Casimir inequalities for a spin-(3/2, ½, 1) Heisenberg strip with three sites, four squares and eight hexagons per cell

Each cell n ∈ ℤ has spins aₙ, bₙ and cₙ of lengths 3/2, ½ and 1 (ħ = 1), and

H = Σₙ [aₙ·bₙ + aₙ·cₙ − 2 (aₙ·aₙ₊₁ + bₙ·bₙ₊₁ + bₙ·cₙ₊₁ + cₙ·aₙ₊₂)].

Bound the ground-state energy per cell, e, in exact rationals by adding angular momenta.

Bounds and percentage ranges are rounded outwards (lower ends down, upper ends up). The gap and percentages come from the printed bounds.

Averaged over n, let x = ⟨aₙ·bₙ⟩, y = ⟨aₙ·cₙ⟩, z = ⟨aₙ·aₙ₊₁⟩, u = ⟨bₙ·bₙ₊₁⟩, v = ⟨bₙ·cₙ₊₁⟩ and w = ⟨cₙ·aₙ₊₂⟩, so that e = x + y − 2z − 2u − 2v − 2w. A block here is two groups of spins, with one coupling inside each and one between them. The pairs in a group of total length A add up to [A(A + 1) − Σs(s + 1)]/2, and groups of lengths A ≥ B have a scalar product in [−B(A + 1), AB]. A block's lowest level is a linear inequality on the means, and a linear program combines these.

Single bonds give x ≥ −5/4, y ≥ −5/2, z ≤ 9/4, u ≤ 1/4, v ≤ 1/2 and w ≤ 3/2, so e ≥ −5/4 − 5/2 − 9/2 − 1/2 − 1 − 3 = −51/4 = −12.75. Such blocks of three, four, five or six gain nothing in x, y, z, u, v and w alone.

Bring in the uncoupled p = ⟨cₙ·aₙ₊₁⟩, which must cancel in the end:
- With a₁ + c₁ of length ½, 3/2 or 5/2, −a₂·(a₁ + c₁) + a₁·c₁ is at least −3/4 − 5/2 = −13/4, −9/4 − 1 = −13/4 or −15/4 + 3/2 = −9/4, so y − z − p ≥ −13/4.
- With c₁ + a₂ of length ½, 3/2 or 5/2, −5 a₃·(c₁ + a₂) + 3 c₁·a₂ is at least −15/4 − 15/2 = −45/4, −45/4 − 3 = −57/4 or −75/4 + 9/2 = −57/4, so −5z − 5w + 3p ≥ −57/4.
Then e = x + (1/4)y + (3/4)(y − z − p) + (1/4)(−5z − 5w + 3p) − 2u − 2v − (3/4)w ≥ −5/4 − 5/8 − 39/16 − 57/16 − 1/2 − 1 − 9/8 = −21/2 = −10.5. An optimal point is x = −5/4, y = −5/2, z = 9/8, u = 1/4, v = 1/2, w = 3/2, p = −3/8.

Bring in the uncoupled q = ⟨cₙ·cₙ₊₁⟩, which must cancel in the end:
- With c₁ + a₂ + c₂ of length ½, 3/2, 5/2 or 7/2, −5 a₃·(c₁ + a₂ + c₂) + 3 (c₁·a₂ + c₁·c₂ + a₂·c₂) is at least −15/4 − 21/2 = −57/4, −45/4 − 6 = −69/4, −75/4 + 3/2 = −69/4 or −105/4 + 12 = −57/4, so 3y − 5z − 5w − 2p + 3q ≥ −69/4.
- With c₁ + a₂ + c₂ of length ½, 3/2, 5/2 or 7/2, −a₃·(c₁ + a₂ + c₂) + c₁·a₂ + c₁·c₂ + a₂·c₂ is at least −3/4 − 7/2 = −17/4, −9/4 − 2 = −17/4, −15/4 + 1/2 = −13/4 or −21/4 + 4 = −5/4, so y − z − w + q ≥ −17/4.
- With c₂ + a₃ of length ½, 3/2 or 5/2, −5 c₁·(c₂ + a₃) + 2 c₂·a₃ is at least −5/2 − 5 = −15/2, −15/2 − 2 = −19/2 or −25/2 + 3 = −19/2, so −5w + 2p − 5q ≥ −19/2.
Then e = x + (3/32)(3y − 5z − 5w − 2p + 3q) + (7/32)(y − z − w + q) + (1/2)(y − z − p) + (13/80)(−5z − 5w + 3p) − 2u − 2v + (1/10)(−5w + 2p − 5q) ≥ −5/4 − 207/128 − 119/128 − 13/8 − 741/320 − 1/2 − 1 − 19/20 = −163/16 = −10.1875. An optimal point is x = −5/4, y = −35/16, z = 23/16, u = 1/4, v = 1/2, w = 19/16, p = −3/8, q = 9/16.

All two-group blocks of up to six among nine consecutive spins (ordered a₁, b₁, c₁, a₂, …), with 24 unknowns, give e ≥ −9.9260 from 22 inequalities, a separate certificate that is not printed. The uncoupled p and q were picked with hindsight, by trying subsets of the means in this program's certificate.

From above, take products of blocks in which two groups at full length are coupled to their least total spin. The projection theorem gives the moments, and a bond between blocks has their product. Periods of 1, 2 and 3 cells were searched.
- Single spins, repeated every cell: point a₁, b₁, c₁ up. Then x = 3/4, y = 3/2, z = 9/4, u = 1/4, v = 1/2 and w = 3/2, so e ≤ −27/4 = −6.75.
- Pairs: nothing lower was found.
- Up to four spins: nothing lower was found.

Numerically, locally translation-invariant density matrices on 8 spins certify e ≥ −9.173 (2 s for the best cluster tried), and a matrix-product state of bond dimension 32 certifies e ≤ −8.903 (2 s). The gap between the rational bounds −9.9260 (from all two-group blocks) and −27/4 is 3.18, about 36% of |e| ≈ 8.903. By the numerical bounds, the rational lower bound's own error is 23 to 33% of that gap.

The matrix-product state has x = −0.931, y = −1.012, z = 1.582, u = 0.176, v = 0.482, w = 1.240, p = 0.305 and q = 0.689 (uncertified). Its excess over −163/16 is the sum of each inequality's slack times its multiplier:

inequality | slack | multiplier | product
x ≥ −5/4 | 0.319 | 1 | 0.319
3y − 5z − 5w − 2p + 3q ≥ −69/4 | 1.561 | 3/32 | 0.146
y − z − w + q ≥ −17/4 | 1.105 | 7/32 | 0.242
y − z − p ≥ −13/4 | 0.351 | 1/2 | 0.176
−5z − 5w + 3p ≥ −57/4 | 1.055 | 13/80 | 0.171
u ≤ 1/4 | 0.074 | 2 | 0.148
v ≤ 1/2 | 0.018 | 2 | 0.036
−5w + 2p − 5q ≥ −19/2 | 0.465 | 1/10 | 0.047

These products, from the rounded means, add up to 1.285.